Ground state of 20 particles with the inverse-cube repulsion 1/r³ in a 2D quartic trap

20 identical classical particles move in 2 dimensions, each with the energy U = ρ⁴/4 at distance ρ from the centre. Each of the 190 pairs adds v = 1/r³, with r the straight-line distance. Enclose the lowest energy E₀ over all configurations.

Bounds, including the cost of any other n, are rounded outwards (lower ones down, upper ones up). Gaps come from the printed bounds.

The tangent in r² at r = 2 gives v ≥ 0.3125 − 0.046875r² (rounded outwards). As Σ_pairs r² ≤ 20 Σρ², each particle is left with U − 0.9375ρ² ≥ −0.87891, and E₀ ≥ 41.7. A regular 20-gon at ρ = 1.98 has the distances 0.619, 1.224, 1.798, 2.328, 2.8, 3.204, 3.528, 3.766, 3.911, 3.96. Unrounded, they give v = 4.206, 0.5457, 0.1721, 0.07930, 0.04555, 0.03041, 0.02277, 0.01872, 0.01671, 0.01610, with U = 3.84238, so E₀ ≤ 179.8.

The best of 600 numerical descents (one mirror line), with its particles grouped by ρ, and with distances and energies from the unrounded positions:
particles | ρ | azimuths φ (°) | nearest r | ΣU | Σv within
1 | 1×10⁻⁵ | – | 1.048 | 0 | 0
7 | 1.05 to 1.06 | 26 77 128 180 232 283 334 | 0.91 to 0.92 | 2.16 | 11.54
12 | 1.89 to 1.98 | 0 30 59 90 120 150 180 210 240 270 301 330 | 0.92 to 1.01 | 42.10 | 14.79
Pairs between rows add 5.99 (1 with 2), 1.66 (1 with 3), 25.03 (2 with 3). The total, verified and rounded up, gives E₀ ≤ 103.27.

Let K(x, x′) = Σ_m K_m(ρ, ρ′) cos m(φ − φ′). If each K_m is a positive semidefinite form in a few functions of ρ, then Σ_ij K, with i = j included, is a sum of squares. Subtracting it and sharing the one-body terms among the pairs gives E₀ ≥ 190 min [v − 2K(x, x′) + W(x) + W(x′)] with W = [U − K(x, x)]/19. With functions adapted to the trial configuration above, a semidefinite program picks K at sampled positions, and the minimum is then bounded rigorously on small cells, and far out by the growth of U. Its dual, the relaxed optimum, is a pair distribution that no configuration need have. The table gives its (uncertified) particle count and mean ρ in zones cut midway between the rows above. Gaps are relative to 20a|v′(a)| = 74.8, with a = 0.929 the median nearest distance.
functions for m = 0, 1, … | relaxed optimum | lower bound | gap | seconds
3 2 1 1 1 | 0.34 at 0.21, 12.71 at 1.15, 6.95 at 1.82 | 72.7 | 41% | 5.8
4 3 2 2 1 1 1 | 1.37 at 0.25, 3.39 at 1.02, 15.24 at 1.67 | 88.4 | 20% | 6.7
6 4 4 3 3 2 2 1 1 1 | 0.85 at 0.12, 6.91 at 1.03, 12.24 at 1.9 | 100.91 | 3.2% | 8.9
7 6 5 5 4 4 4 3 3 2 2 2 1 1 1 | 1.04 at 0.06, 6.74 at 1.05, 12.22 at 1.92 | 102.94 | 0.44% | 13
10 8 8 7 7 6 6 5 5 4 4 4 3 3 2 2 2 2 1 1 1 | 1 at ≈0, 6.7 at 1.04, 12.3 at 1.92 | 103.00 | 0.36% | 18

A harmonic costs nothing on a thin ring where its own sum vanishes. On the trial's largest row, the unrounded angles give Σ_ij cos m(φ − φ′) = 2×10⁻⁸, 0.001, 9×10⁻⁶, 1×10⁻⁸, 0.05, 0, 0.1, 8×10⁻⁷, 6×10⁻⁶, 0.02, 2×10⁻⁶, 143.34, 4×10⁻⁶, 0.06 for m = 1 to 14. Of the best kernel's gap of 0.27 (with shares from unrounded values), 19% is the trial's Σ_ij K, led by m = 0 (8%), m = 7 (5%) and m = 5 (5%). Passing from sampled positions to whole cells loses 46%, and the rest is pairs above the minimum.

The number n of particles with ρ < 1.5 is 8 in the trial and 7.7 in the best kernel's relaxed optimum. Once n is fixed, pairs with two, one or no particles there can have separate minima. For n = 8 a new kernel gives 28 × 0.56442 + 96 × 0.54684 + 66 × 0.52646 ≥ 103.04. One more kernel is made for n = 0 to 7 together and one for n = 9 to 20 together (67 s in all), and each n takes the best bound from any kernel, the earlier ones included:
n | E, at least
0 to 5 | 104.86
6 | 104.11
7 | 103.34
8 | 103.04
9 | 103.51
10 | 104.01
11 to 20 | 104.50
Every ground state thus has n = 8, and any other n costs at least 0.07 more. In all, 103.04 ≤ E₀ ≤ 103.27, a gap of 0.31% against the tangent's 82%.